NO¹⁴⁺ at a bond length of 0.4, lowest π state: a lower bound from the local energy, built term by term

An electron moves around two fixed nuclei on the z axis: A, of charge 8, at z = −0.2, and B, of charge 7, at z = 0.2. Its distances are a from A and b from B. E is the lowest level with angular momentum 1 about the z axis. In atomic units, without the constant Coulomb energy between A and B,
  H = −∇²/2 + V, with V = −8/a − 7/b.
A large variational calculation gives E ≈ −21.7680 (computed), and the continuum for this symmetry starts at 0. The task is to prove a lower bound without a basis set.

The configurations are |a − b| ≤ 0.4 ≤ a + b. Let c = (a² + b² − 0.16)/(2ab), the cosine of the angle between the directions to A and B. The lowest state is unique and has no nodes beyond those that its symmetry forces, so it is χ times a function of a and b, where χ = x + iy. As ∇²χ = 0, ∇²(χf) = χΔf, where Δf = ∇²f + 2∇χ·∇f/χ. Then
  |∇a|² = 1, |∇b|² = 1, ∇a·∇b = c, Δa = 4/a, Δb = 4/b.

The local energy of φ = χ exp(−S) is
  W = Hφ/φ = V + ΔS/2 − |∇S|²/2.
For any state ψ of this form, integration by parts gives ⟨ψ|H − W|ψ⟩ = ∫|∇ψ − ψ∇φ/φ|²/2 ≥ 0, so E ≥ inf W (Barta's inequality). Here S must be finite inside the region. It may have cusps, but no kink across a surface, which would add a delta function to W. W is concave in the coefficients of S, so optimizing them is a convex problem with one constraint for each configuration, and only a few constraints are active. Adding a multiple of f to S changes W at the rate Δf/2 − ∇S·∇f. It can raise the best bound by at most its coefficient times the sum of these rates, weighted by the active constraints' Lagrange multipliers. Limits are for ε → 0⁺. Where W diverges, the constraint is that its leading coefficient is not negative, and the rates are those of that coefficient. The rates use the printed coefficients. Multipliers and optimized values are only computed. The multipliers add up to 1, apart from those where W diverges, and negligible ones are left out. “Proved” means that W ≥ the bound, with its denominators cleared, was verified rigorously for all configurations by Bernstein subdivision. Proved bounds are rounded down, and the gaps and their percentages come from the bounds and E as printed.

Start with S = αa + βb, for which
  W = 2(α − 4)/a + (2β − 7)/b − α²/2 − β²/2 − αβc.
With β = 3.5 and α = 4, E ≥ −28.2 is proved, which leaves a gap of 6.4 to the computed E.
At the optimum, the active constraints are:
  (1) a = 0.5, b = 0.9 (on the axis, on the side of A): W = −α²/2 − αβ − β²/2 + 4α + 20β/9 − 214/9, multiplier 1
  (2) a = 0.4 + ε, b = ε (at B): εW → 2β − 7, multiplier 2.6
  (3) a = ε, b = 0.4 + ε (at A): εW → 2α − 8, multiplier 1.8
Constraint (1) lies on a = b − 0.4, where
  W = (2β − 7)/b − (α + β)²/2 + 10(α − 4)/(5b − 2).

Each new term comes from a scan of simple ones, with constants sized from the variational wave function. Every candidate in turn is added, with all the coefficients roughly optimized, and one is picked by how much of the gap it closes, with a penalty for a long Δf. The other candidates shown are sampled afterwards, favouring those that gain, but leaving out any that beat it or nearly tie. Pairs of the candidates shown are tried too, though some may be skipped. A pair is kept only if it looks clearly better than those tried that include the term picked and have no tiny coefficient. The search also tries dropping a term that it added earlier, or changing any constant in it. These tries are reported only when they are adopted.

Round 1. About 30 candidates are tried for a term γf, including these:
  f = a²/(0.1 + a²), Δf = 100(1 + 2a²)/(1 + 10a²)³.
  f = a²/(0.3 + a²), Δf = 300(3 + 2a²)/(3 + 10a²)³.
  f = ln(1.4 − a + b), Δf = −4/(a(1.4 − a + b)) + 4/(b(1.4 − a + b)) + 2(c − 1)/(1.4 − a + b)².
Two more from the sample are left out, because their weighted sums of rates are unreliable.
With all the coefficients optimized again:
  f | rates at (1), (2), (3) | weighted sum | best γ | bound
  a²/(0.1 + a²) | −4.4, 0, 0 | −4.4 | no gain (meaning under about 1% of what is left to gain)
  a²/(0.3 + a²) | −4.3, 0, 0 | −4.3 | no gain
  ln(1.4 − a + b) | −0.99, 2, −1.1 | 2.2 | 5.1 | −22.4
Keep ln(1.4 − a + b), so that S = αa + βb + γ ln(1.4 − a + b).
With γ = 5, β = −0.75 and α = 6.96, E ≥ −22.38 is proved, which leaves a gap of 0.61.
At the optimum, the active constraints are:
  (1) a = 0.471, b = 0.366 (on the side of B): multiplier 0.83
  (2) a = 0.22, b = 0.62 (on the axis, on the side of A): multiplier 0.17

Round 2. About 25 candidates are tried for a term δf, including these:
  f = ln(a + b), Δf = 4/(a(a + b)) + 4/(b(a + b)) − 2(1 + c)/(a + b)².
  f = b²/(0.5 + b), Δf = 10/(0.5 + b) − 8b/(0.5 + b)² + 2b²/(0.5 + b)³.
  f = ln(0.2 + b), Δf = 4/(b(0.2 + b)) − 1/(0.2 + b)².
  f = (a − b)⁵, Δf = 20(a − b)⁴/a − 20(a − b)⁴/b + 40(1 − c)(a − b)³.
  f = b²/(0.2 + b), Δf = 10/(0.2 + b) − 8b/(0.2 + b)² + 2b²/(0.2 + b)³.
  f = ab/(1 + a + b), Δf = 4a/(b(1 + a + b)) + 4b/(a(1 + a + b)) + 2c/(1 + a + b) − 2a(3 + c)/(1 + a + b)² − 2b(3 + c)/(1 + a + b)² + 4ab(1 + c)/(1 + a + b)³.
  f = ln(0.3 + a + b), Δf = 4/(a(0.3 + a + b)) + 4/(b(0.3 + a + b)) − 2(1 + c)/(0.3 + a + b)².
With all the coefficients optimized again:
  f | rates at (1), (2) | weighted sum | best δ | bound
  ln(a + b) | −2.3, −3.0 | −2.4 | −0.12 | −22.08
  b²/(0.5 + b) | 0.78, −2.2 | 0.27 | 0.84 | −22.18
  ln(0.2 + b) | −0.51, −4.4 | −1.2 | −0.20 | −22.18
  (a − b)⁵ | 0.0093, 0.75 | 0.14 | 2.7 | −22.25
  b²/(0.2 + b) | 0.74, −2.7 | 0.16 | 1.0 | −22.21
  ab/(1 + a + b) | 0.038, 0.75 | 0.16 | 2.3 | −22.05
  ln(0.3 + a + b) | −1.2, −1.6 | −1.3 | −0.27 | −22.02
Keep ln(0.3 + a + b), so that S = αa + βb + γ ln(1.4 − a + b) + δ ln(0.3 + a + b).
With δ = −0.267, γ = 5, β = −0.53 and α = 7.167, E ≥ −22.03 is proved, which leaves a gap of 0.26.
At the optimum, the active constraints are:
  (1) a = 0.437, b = 0.332 (on the side of B): multiplier 0.74
  (2) a = 0.197, b = 0.597 (on the axis, on the side of A): multiplier 0.16
  (3) a = 1/ε, b = 1/ε + 0.4 (far away, on the axis, on the side of A): W → −α²/2 − αβ − β²/2, multiplier 0.1

Round 3. Try other constants in the term ln(1.4 − a + b), written as ln(0.4 + k − a + b):
  k = 0.2: −22.611
  k = 0.5: −22.232
  k = 3: −21.828
Keep k = 3, so that S = αa + βb + γ ln(3.4 − a + b) + δ ln(0.3 + a + b).
With δ = −0.278, γ = 27, β = −4.901 and α = 11.508, E ≥ −21.83 is proved, which leaves a gap of 0.062.
At the optimum, the active constraints are:
  (1) a = 0.439, b = 0.339 (on the side of B): multiplier 0.72
  (2) a = 0.214, b = 0.558 (on the side of A): multiplier 0.18
  (3) a = 1/ε, b = 1/ε + 0.4 (far away, on the axis, on the side of A): W → −α²/2 − αβ − β²/2, multiplier 0.1

Round 4. About 20 candidates are tried for a term ηf, including these:
  f = b²/(2 + b), Δf = 10/(2 + b) − 8b/(2 + b)² + 2b²/(2 + b)³.
  f = ln(0.5 − a + b), Δf = −4/(a(0.5 − a + b)) + 4/(b(0.5 − a + b)) + 2(c − 1)/(0.5 − a + b)².
  f = ln(2 + b), Δf = 4/(b(2 + b)) − 1/(2 + b)².
  f = a/(a + b), Δf = 4/(a(a + b)) − 2(3 + c)/(a + b)² − 4a/(b(a + b)²) + 4a(1 + c)/(a + b)³.
  f = ab/(1 + a + b).
  f = a²/(1 + a²), Δf = 2(5 + a²)/(1 + a²)³.
  f = ln(0.7 + a − b), Δf = 4/(a(0.7 + a − b)) − 4/(b(0.7 + a − b)) + 2(c − 1)/(0.7 + a − b)².
With all the coefficients optimized again:
  f | rates at (1), (2), (3) | weighted sum | best η | bound
  b²/(2 + b) | 0.68, −0.46, −6.6 | −0.25 | −0.019 | −21.825
  ln(0.5 − a + b) | 0.27, −6.7, 0 | −1.0 | −0.026 | −21.802
  ln(2 + b) | 0.49, −0.78, 0 | 0.21 | 0.042 | −21.824
  a/(a + b) | −0.672, 2.67, 0 | −0.0032 | no gain
  ab/(1 + a + b) | 0.26, 0.95, −3.3 | 0.028 | 0.10 | −21.826
  a²/(1 + a²) | 0.24, 2.2, 0 | 0.57 | 0.0077 | −21.825
  ln(0.7 + a − b) | −2.5, 14, 0 | 0.72 | 0.065 | −21.812
Keep ln(0.5 − a + b), so that S = αa + βb + γ ln(3.4 − a + b) + δ ln(0.3 + a + b) + η ln(0.5 − a + b).
With η = −0.027, δ = −0.28, γ = 27.8, β = −5.0922 and α = 11.6957, E ≥ −21.804 is proved, which leaves a gap of 0.036.
At the optimum, the active constraints are:
  (1) a = 0.434, b = 0.342 (on the side of B): multiplier 0.65
  (2) a = 0.24, b = 0.54 (on the side of A): multiplier 0.23
  (3) a = 1/ε, b = 1/ε + 0.4 (far away, on the axis, on the side of A): W → −α²/2 − αβ − β²/2, multiplier 0.1
  (4) a = 0.6, b = 0.2 (on the axis, on the side of B): multiplier 0.02
Constraint (4) lies on a = 0.4 + b, where
  W = (6β + 2γ + 60η − 21)/(3b) + 10(3α − γ − 30η − 12)/(3(2 + 5b)) + 10δ/((2 + 5b)(0.7 + 2b)) + 2δ/(b(0.7 + 2b)) − 2δ/(0.7 + 2b)² − (α + β + 2δ/(0.7 + 2b))²/2.

Round 5. About 19 candidates are tried for a term ζf, including these:
  f = 1/(a² + b²), Δf = −20/(a² + b²)² + 8a²/(a² + b²)³ + 8b²/(a² + b²)³ + 16abc/(a² + b²)³.
  f = ln(0.5 + a² + b²), Δf = 8(133 + 150a² + 150b²)/(25(1 + 2a² + 2b²)²).
  f = ln(0.7 + a − b).
  f = ab/(1 + a + b).
  f = a²/(1 + a²).
  f = ln(0.5 + a − b), Δf = 4/(a(0.5 + a − b)) − 4/(b(0.5 + a − b)) + 2(c − 1)/(0.5 + a − b)².
With all the coefficients optimized again:
  f | rates at (1), (2), (3), (4) | weighted sum | best ζ | bound
  1/(a² + b²) | 32, 35, 0, 38 | 30 | 0.000075 | −21.800
  ln(0.5 + a² + b²) | 2.3, 0.79, 0, −1.3 | 1.7 | 0.0037 | −21.797
  ln(0.7 + a − b) | −2.5, 8.7, 0, −6.1 | 0.25 | 0.034 | −21.798
  ab/(1 + a + b) | 0.26, 0.68, −3.3, 1.1 | 0.017 | 0.099 | −21.801
  a²/(1 + a²) | 0.29, 1.9, 0, −1.8 | 0.59 | 0.0084 | −21.799
  ln(0.5 + a − b) | −3.6, 14, 0, −7.4 | 0.73 | 0.0059 | −21.801
Keep ln(0.5 + a² + b²), so that S = αa + βb + γ ln(3.4 − a + b) + δ ln(0.3 + a + b) + η ln(0.5 − a + b) + ζ ln(0.5 + a² + b²).
With ζ = 0.004, η = −0.027, δ = −0.283, γ = 27.84, β = −5.105 and α = 11.7071, E ≥ −21.798 is proved, which leaves a gap of 0.030.
At the optimum, the active constraints are:
  (1) a = 0.65, b = 0.56 (on the side of B): multiplier 0.516
  (2) a = 0.402, b = 0.309 (on the side of B): multiplier 0.37
  (3) a = 0.133, b = 0.435 (on the side of A): multiplier 0.1
  (4) a = 1/ε, b = 1/ε + 0.4 (far away, on the axis, on the side of A): W → −α²/2 − αβ − β²/2, multiplier 0.01
  (5) a = 0.45, b = 0.05 (on the axis, on the side of B): multiplier 0.004

Round 6. Try other constants in the term ln(0.5 − a + b), written as ln(0.4 + k − a + b):
  k = 0.02: −21.8150
  k = 0.05: −21.8065
  k = 0.3: −21.7807
Keep k = 0.3, so that S = αa + βb + γ ln(3.4 − a + b) + δ ln(0.3 + a + b) + η ln(0.7 − a + b) + ζ ln(0.5 + a² + b²).
With ζ = 0.004, η = −0.143, δ = −0.284, γ = 29.55, β = −5.467 and α = 12.0668, E ≥ −21.7811 is proved, which leaves a gap of 0.013.
At the optimum, the active constraints are:
  (1) a = 0.65, b = 0.54 (on the side of B): multiplier 0.545
  (2) a = 0.408, b = 0.295 (on the side of B): multiplier 0.25
  (3) a = 0.18, b = 0.42 (on the side of A): multiplier 0.19
  (4) a = 1/ε, b = 1/ε + 0.4 (far away, on the axis, on the side of A): W → −α²/2 − αβ − β²/2, multiplier 0.01
  (5) a = 0.45, b = 0.05 (on the axis, on the side of B): multiplier 0.005

Round 7. About 16 candidates are tried for a term κf, including these:
  f = (a − b)⁵.
  f = a/(a + b).
  f = 1/(a² + b²).
  f = b²/(2 + b).
  f = ab/(0.3 + a + b), Δf = 4a/(b(0.3 + a + b)) + 4b/(a(0.3 + a + b)) + 2c/(0.3 + a + b) − 2a(3 + c)/(0.3 + a + b)² − 2b(3 + c)/(0.3 + a + b)² + 4ab(1 + c)/(0.3 + a + b)³.
  f = a²/(0.1 + a²).
With all the coefficients optimized again:
  f | rates at (1), (2), (3), (4), (5) | weighted sum | best κ | bound
  (a − b)⁵ | 0.0051, 0.016, −0.10, 0, −4.6 | −0.035 | −0.13 | −21.7764
  a/(a + b) | 0.018, −1.3, 5.6, 0, −55 | 0.47 | no gain
  1/(a² + b²) | 20, 21, −13, 0, 18 | 14 | 0.000018 | −21.7805
  b²/(2 + b) | −0.46, 0.96, 0.71, −6.6, 2.1 | 0.069 | 0.0032 | −21.7806
  ab/(0.3 + a + b) | −1.1, 0.62, 2.3, −3.3, 18 | 0.050 | 0.013 | −21.7803
  a²/(0.1 + a²) | −2.0, −1.3, 14, 0, −3.3 | 1.2 | 0.00034 | −21.7804
Keep (a − b)⁵, so that S = αa + βb + γ ln(3.4 − a + b) + δ ln(0.3 + a + b) + η ln(0.7 − a + b) + ζ ln(0.5 + a² + b²) + κ(a − b)⁵.
With κ = −0.13, ζ = 0.004, η = −0.1604, δ = −0.284, γ = 29.96, β = −5.5625 and α = 12.1612, E ≥ −21.7767 is proved, which leaves a gap of 0.0087.

In all, S = 12.1612a − 5.5625b + 29.96 ln(3.4 − a + b) − 0.284 ln(0.3 + a + b) − 0.1604 ln(0.7 − a + b) + 0.004 ln(0.5 + a² + b²) − 0.13(a − b)⁵
gives E ≥ −21.7767. The gap is 0.14% of the first one, and 0.040% of the binding energy. Optimized, all the terms give −21.7764, and leaving out one that was added earlier would give:
  without ln(3.4 − a + b): −22.08
  without ln(0.3 + a + b): −22.05
  without ln(0.7 − a + b): −21.816
  without ln(0.5 + a² + b²): −21.7823